A Coulomb centre in an anisotropic trap

(a) A particle in three dimensions has H = p₁² + p₂² + (1/4)p₃² − 2/r + x² + y²/4 + z²/4, with ħ = 1 and momenta p₁, p₂, p₃ along x, y, z. Enclose its lowest energy E₀.
(b) As in (a), with H = p₁² + p₂² + (1/4)p₃² − 2/r + x² + 4y² + z²/4.

Bounds are rounded outwards (lower ones down, upper ones up). Gaps and percentages come from the rounded numbers as printed.

(a) Split the coefficient of pᵢ² as sᵢ² + tᵢ². Expanding Σ‖(sᵢ∂ᵢ + κxᵢ/r)ψ‖² ≥ 0 gives Σsᵢ²pᵢ² ≥ (κ/r)Σsᵢ(1 − xᵢ²/r²) − κ², and the last sum is at least that of the two smallest sᵢ, so κ can be set to cancel the Coulomb term. The rest of each kinetic term goes to the trap, as t²p² + w²x² ≥ tw.

All of the kinetic energy: s = (1, 1, 1/2) needs κ = 2/(1/2 + 1) = 4/3, so E₀ ≥ −16/9 > −1.78.

One share for all axes: s = (12/13, 12/13, 6/13) leaves t = (5/13, 5/13, 5/26), and needs κ = 2/(6/13 + 12/13) = 13/9, so E₀ ≥ −169/81 + 5/13 + 5/26 + 5/52 = −5953/4212 > −1.42.

A share for each axis: s = (12/13, 12/13, 12/25) leaves t = (5/13, 5/13, 7/50), and needs κ = 2/(12/25 + 12/13) = 325/228, so E₀ ≥ −105625/51984 + 5/13 + 5/26 + 7/100 > −1.39.

A radial state sees the averages over the axes, (3/4)(−∇² + V) with V = 2r²/3 − 8/(3r); call the bracket's lowest level ε. Take ψ = (1 + 2r)φ with φ = e^(−5r/2), so that ψ′/φ = −5r − 1/2. Averaging over the normalized φ², ⟨rⁿ⁺¹⟩/⟨rⁿ⟩ = (n + 3)/5, so ⟨1/r⟩ = 5/2, ⟨r⟩ = 3/5, ⟨r²⟩ = 12/25, ⟨r³⟩ = 12/25 and ⟨r⁴⟩ = 72/125. Then
  norm = ⟨4r² + 4r + 1⟩ = 48/25 + 12/5 + 1 = 133/25
  kinetic = ⟨25r² + 5r + 1/4⟩ = 12 + 3 + 1/4 = 61/4
  potential = ⟨8r⁴/3 + 8r³/3 + 2r²/3 − 32r/3 − 32/3 − 8/(3r)⟩ = 192/125 + 32/25 + 8/25 − 32/5 − 32/3 − 20/3 = −7724/375
and ε ≤ (61/4 − 7724/375)/(133/25) = −8021/7980 < −1.00. Hence, from the unrounded value, E₀ ≤ (3/4)ε ≤ −8021/10640 < −0.75.

So −1.39 ≤ E₀ ≤ −0.75, a gap of 29% of the kinetic energy (2.23). Numerically (uncertified) E₀ ≈ −0.962. On the same scale the lower bounds −1.78, −1.42 and −1.39 miss it by 37%, 21% and 19%, and the upper by 9.5%.

(b) All of the kinetic energy: s = (1, 1, 1/2) needs κ = 2/(1/2 + 1) = 4/3, so E₀ ≥ −16/9 > −1.78.

One share for all axes: s = (4/5, 4/5, 2/5) leaves t = (3/5, 3/5, 3/10), and needs κ = 2/(2/5 + 4/5) = 5/3, so E₀ ≥ −25/9 + 3/5 + 6/5 + 3/20 = −149/180 > −0.83.

A share for each axis: s = (4/5, 4/5, 1/2) leaves t = (3/5, 3/5, 0), and needs κ = 2/(1/2 + 4/5) = 20/13, so E₀ ≥ −400/169 + 3/5 + 6/5 = −479/845 > −0.57.

A radial state sees the averages over the axes, (3/4)(−∇² + V) with V = 7r²/3 − 8/(3r); call the bracket's lowest level ε. Take ψ = (1 + 3r)φ with φ = e^(−3r), so that ψ′/φ = −9r. Averaging over the normalized φ², ⟨rⁿ⁺¹⟩/⟨rⁿ⟩ = (n + 3)/6, so ⟨1/r⟩ = 3, ⟨r⟩ = 1/2, ⟨r²⟩ = 1/3, ⟨r³⟩ = 5/18 and ⟨r⁴⟩ = 5/18. Then
  norm = ⟨9r² + 6r + 1⟩ = 3 + 3 + 1 = 7
  kinetic = ⟨81r²⟩ = 27
  potential = ⟨21r⁴ + 14r³ + 7r²/3 − 24r − 16 − 8/(3r)⟩ = 35/6 + 35/9 + 7/9 − 12 − 16 − 8 = −51/2
and ε ≤ (27 − 51/2)/7 = 3/14 < 0.22. Hence, from the unrounded value, E₀ ≤ (3/4)ε ≤ 9/56 < 0.17.

So −0.57 ≤ E₀ ≤ 0.17, a gap of 24% of the kinetic energy (3.12). Numerically (uncertified) E₀ ≈ −0.064. On the same scale the lower bounds −1.78, −0.83 and −0.57 miss it by 55%, 25% and 16%, and the upper by 7.5%.